Ground state of a quantum graph with one independent loop and four Dirichlet ends

The wires are BH, HO of length 1; BC, DF, CO, DO, FO of length 2; AB, CD, DE, FG, FH of length 4. On each, the Hamiltonian is −d²/dx². At an end marked O, ψ = 0. At the vertices A to H, ψ is continuous and its outgoing slopes add up to zero. Bound the lowest level λ₁.

Bounds are rounded outwards (lower ones down, upper ones up), and the tabulated energies are rounded up. Gaps come from the printed bounds.

The total length is 32, and cutting AB, DE or FG would isolate a part from O, so rearrangement onto an interval with one free end gives λ₁ ≥ π²/4096 ≥ 0.00240.

The torsion function w solves −w″ = 1. Its vertex values, named after the vertices, obey Σ(own − neighbour's)/ℓ = Σℓ/2, summed over a vertex's wires, of lengths ℓ:

A − B = 8
−A + 7B − 2C − 4H = 14
−2B + 5C − D = 16
−C + 6D − E − 2F = 24
−D + E = 8
−2D + 6F − G − H = 24
−F + G = 8
−4B − F + 9H = 12

So (A, B, C, D, E, F, G, H) = (405, 253, 216, 270, 422, 263, 415, 167)/19.

wire | ℓ | w, with x from the first end | maximum | ∫w | ∫w²
AB | 4 | 405/19 − x²/2 | 405/19 at A | 74.596 | 1413.91
BC | 2 | 253/19 + x/38 − x²/2 | 13.32 at x = 1/38 | 25.351 | 322.01
BH | 1 | 253/19 − 153x/38 − x²/2 | 253/19 at B | 11.136 | 125.72
CD | 4 | 216/19 + 103x/38 − x²/2 | 15.04 at x = 103/38 | 56.491 | 801.93
DE | 4 | 270/19 + 4x − x²/2 | 422/19 at E | 78.175 | 1550.61
DF | 2 | 270/19 + 31x/38 − x²/2 | 14.54 at x = 31/38 | 28.719 | 412.47
FG | 4 | 263/19 + 4x − x²/2 | 415/19 at G | 76.702 | 1493.55
FH | 4 | 263/19 + 14x/19 − x²/2 | 14.11 at x = 14/19 | 50.596 | 649.93
CO | 2 | 216/19 − 89x/19 − x²/2 | 216/19 at C | 12.035 | 94.01
DO | 2 | 270/19 − 116x/19 − x²/2 | 270/19 at D | 14.877 | 144.37
FO | 2 | 263/19 − 225x/38 − x²/2 | 263/19 at F | 14.509 | 137.23
HO | 1 | 167/19 − 315x/38 − x²/2 | 167/19 at H | 4.478 | 26.49

For a positive function, the least value of −w″/w is a lower bound (Barta), so λ₁ ≥ 1/max w ≥ 0.04502. As a trial state, w gives λ₁ ≤ ∫w/∫w² ≈ 447.67/7172.2, at most 0.06242.

A bound on λ₂ comes from the trace of the Green function. Between vertices it is the inverse R of the conductance matrix, and 361R has the lower triangle

A: 1882
B: 438 438
C: 188 188 384
D: 64 64 100 372
E: 64 64 100 372 1816
F: 66 66 58 158 158 366
G: 66 66 58 158 158 366 1810
H: 202 202 90 46 46 70 70 258

Setting ψ = 0 at all vertices lowers no level, and reduces Σ1/λₙ by T = Σℓ(Rᵤᵤ + Rᵤᵥ + Rᵥᵥ)/3 = (11032 + 2020 + 898 + 3424 + 10240 + 1792 + 10168 + 2776 + 768 + 744 + 732 + 258)/1083 = 44852/1083. It leaves the lowest levels π²/16 and π²/16. So 1/λ₁ ≤ T + 16/π², or λ₁ ≥ 0.02323, and 1/λ₂ ≤ T + 32/π² − 1/0.06242, or λ₂ ≥ 0.0349. That fails to clear 0.06242.

Grounding one more vertex (ψ = 0 there) gives a lowest level of at most λ₂. The new torsion function peaks at 21.49 for A, 20.26 for B, 161/8 for C, 585/31 for D, 20.53 for E, 18.82 for F, 20.52 for G and 20.64 for H. With F grounded it has A = 1148/61, B = 660/61, C = 1679/183, D = 1507/183, E = 2971/183, G = 8, H = 1124/183 and peaks at A, so Barta gives λ₂ ≥ 0.0531.

The energy of w is 447.67/7172.2 ≈ 0.062417, and its variance is 32/7172.2 − 0.062417² ≈ 0.000566. Temple's inequality needs λ₂ above that energy, so 0.0531 is of no use with w. Each further step solves −v″ = w and replaces w by v. The table gives its energy and variance, and Temple's bound both with λ₂ ≥ 0.0531 and with λ₂ ≥ 0.0897, which an exact count of levels proves.

step | upper | variance | lower, with 0.0531 | with 0.0897 | smaller gap/upper | time so far
1 | 0.06242 | 0.000566 | no bound | 0.04167 | 33% | <1 ms
2 | 0.06120 | 1.4×10⁻⁵ | no bound | 0.06070 | 0.82% | 2 ms
3 | 0.061115 | 1.23×10⁻⁶ | no bound | 0.061071 | 0.072% | 4 ms
4 | 0.0611025 | 2.5×10⁻⁷ | no bound | 0.0610937 | 0.014% | 6 ms